Lehmann's bounds on two ¹Σ⁺ levels of Li₂H⁵⁺ (line with spacings R and 2R, R = 1 bohr)

Two electrons move in the continuum around fixed nuclei: Li(1), Li(2) and H lie on a line in that order, with spacings R and 2R, where R = 1. In atomic units Ĥ = h₁ + h₂ + 1/r₁₂, with h = −∇²/2 − 3/r_Li(1) − 3/r_Li(2) − 1/r_H. Energies omit the nuclear repulsion, 9/1 + 3/2 + 3/3 = 11.5. The point group is C∞v, of whose rotations about the z axis only multiples of 45° are used to sort the states. In the sector ¹Σ⁺ (totally symmetric), the levels are E₀ ≤ E₁ ≤ …, with each multiplet counted once. Enclose the lowest few together.

Energy bounds are rounded outwards (lower ones and ρ down, upper ones up), and certified gaps are rounded up. The height above E₀ and its percentage come from the printed bounds.

The states of h below −1.16 are counted by the eigenvalues above 1 of its Birman–Schwinger kernel. Expanding that in 1950 Sturmians, with a bound on the rest, shows that eigenvalue number 31 is at most 0.972, so there are only 30: 10×σ + 6×π + 3×δ + φ. Gaussian orbitals |i⟩ approximate those, and 3×σ + 2×π more allow for correlation. Bounds on their residuals prove h ≥ Σ eᵢ|i⟩⟨i| − 1.16(1 − P), where P projects on all 37. These are the main ones used below, with their radius about the centre of charge, their mean inverse distance from each kind of centre (which shows where they sit) and their e:

orbital | √⟨r²⟩ | ⟨1/r_Li(1)⟩ | ⟨1/r_Li(2)⟩ | ⟨1/r_H⟩ | e
1σ | 0.720 | 1.99 | 2.17 | 0.42 | −8.615
2σ | 0.872 | 2.22 | 2.05 | 0.42 | −6.740
3σ | 1.67 | 0.62 | 0.90 | 0.74 | −3.401
4σ | 1.8 | 0.83 | 0.67 | 0.63 | −2.939
5σ | 1.9 | 0.86 | 0.81 | 0.34 | −2.626
6σ | 2.4 | 0.55 | 0.66 | 0.94 | −2.095

Without repulsion a configuration has its bare energy, the sum of its e. A state with an electron outside P is only known to lie above −8.615 − 1.16 = −9.775, a ceiling on every bound from these orbitals. Bazley's projection restores part of the repulsion: by Cauchy–Schwarz, 1/r₁₂ is at least the operator that is (Q r₁₂ Q)⁻¹ on a set Q of configurations and 0 elsewhere, so that replacement lowers every level.

Alone in Q, a configuration is lifted by 1/⟨r₁₂⟩, which is less than its true ⟨1/r₁₂⟩, while the others stay at their bare energies. The lowest few are:

sector | configuration | bare | ⟨r₁₂⟩ | bare + 1/⟨r₁₂⟩ | ⟨1/r₁₂⟩
¹Σ⁺ | (1σ)² | −8.615 − 8.615 = −17.230 | 0.8310 | −16.03 | 1.60
¹Σ⁺ | 1σ 2σ | −8.615 − 6.740 = −15.355 | 0.6810 | −13.89 | 2.00
¹Σ⁺ | (2σ)² | −6.740 − 6.740 = −13.480 | 0.9891 | −12.47 | 1.49
¹Σ⁺ | 1σ 3σ | −8.615 − 3.401 = −12.016 | 1.770 | −11.45 | 0.775
¹Σ⁺ | 1σ 4σ | −8.615 − 2.939 = −11.554 | 1.821 | −11.00 | 0.719
¹Σ⁺ | 1σ 5σ | −8.615 − 2.626 = −11.241 | 1.722 | −10.66 | 0.813
¹Σ⁺ | 1σ 6σ | −8.615 − 2.095 = −10.710 | 2.463 | −10.30 | 0.594

That projection supplies a ρ ≤ Eₙ. Take the lowest n Ritz functions ψ of K correlated Gaussians, with upper bounds λ and residuals r = (Ĥ − λ)ψ. If their matrix of (Ĥ − x)(Ĥ − ρ) has k negative eigenvalues, then at least k levels lie between x and ρ, so Eₙ₋ₖ > x. That is Lehmann's bound. Even with half its kinetic energy, h is certified to stay above −13.7. So with T the electrons' kinetic energy and any s > 0, Ĥ + c ≥ (T + s)/2 for c = 27.4 + s/2. Dividing the product by Ĥ + c gives a weighted bound, in which (ρ + c)μ takes the place of ‖r‖² when x is near λ, for a certified μ ≥ 2⟨r|(T + s)⁻¹|r⟩. For comparison, "one by one" estimates the gap from applying that to single functions from the top down, each taking as its ρ the better of the result for the level above and Bazley's bound on it.

¹Σ⁺ has 13·14/2 (σ⊗σ) + 8·9/2 (π⊗π) + 3·4/2 (δ⊗δ) + 1·2/2 (φ⊗φ) = 134 configurations. With Q made from the lowest orbitals:

orbitals | size of Q | E₀ ≥ | E₁ ≥ | E₂ ≥
1 | 1 | −16.027 | −15.355 | −13.480
2 | 3 | −15.963 | −13.885 | −12.363
4 | 4 | −15.954 | −13.885 | −12.362
5 | 7 | −15.933 | −13.879 | −12.356
7 | 16 | −15.922 | −13.837 | −12.324
12 | 25 | −15.916 | −13.823 | −12.308
18 | 47 | −15.908 | −13.813 | −12.303
30 | 83 | −15.902 | −13.803 | −12.293
33 | 101 | −15.878 | −13.752 | −12.263
37 | 134 | −15.826 | −13.657 | −12.176

Take n = 2, ρ = −12.176, s = 5 and c = 29.9. In brackets is each Ritz value's gap to its weighted lower bound, with both rounded outwards:

K | λ₀ | λ₁ | seconds
8 | −15.599 (2.105) | −13.307 (3.852) | 0.7
16 | −15.712 (0.414) | −13.444 (1.237) | 1.4
32 | −15.740 (0.069) | −13.481 (0.249) | 2.9
64 | −15.745 (0.011) | −13.489 (0.035) | 7.1
128 | −15.74626 (0.00083) | −13.4908 (0.0035) | 19
256 | −15.746324 (0.000071) | −13.49090 (0.00034) | 64

At K = 256, the certified gaps compare with the estimates from the matrix's diagonal alone:

level | ‖r‖²/(ρ − λ) | unweighted gap | μ(ρ + c)/(ρ − λ) | weighted gap | one by one
E₀ | 0.795/3.570324 ≈ 0.22 | 0.23 | 1.43×10⁻⁵·17.724/3.570324 ≈ 7.1×10⁻⁵ | 0.000071 | 0.00010
E₁ | 0.779/1.31490 ≈ 0.59 | 0.59 | 2.45×10⁻⁵·17.724/1.31490 ≈ 0.00033 | 0.00034 | 0.00033

level | leading configurations (uncertified) | best enclosure | height above E₀
E₀ | (1σ)² 97% | [−15.746395, −15.746324] | —
E₁ | 1σ 2σ 97% | [−13.49124, −13.49090] | [2.255084, 2.255495] (±0.0091%)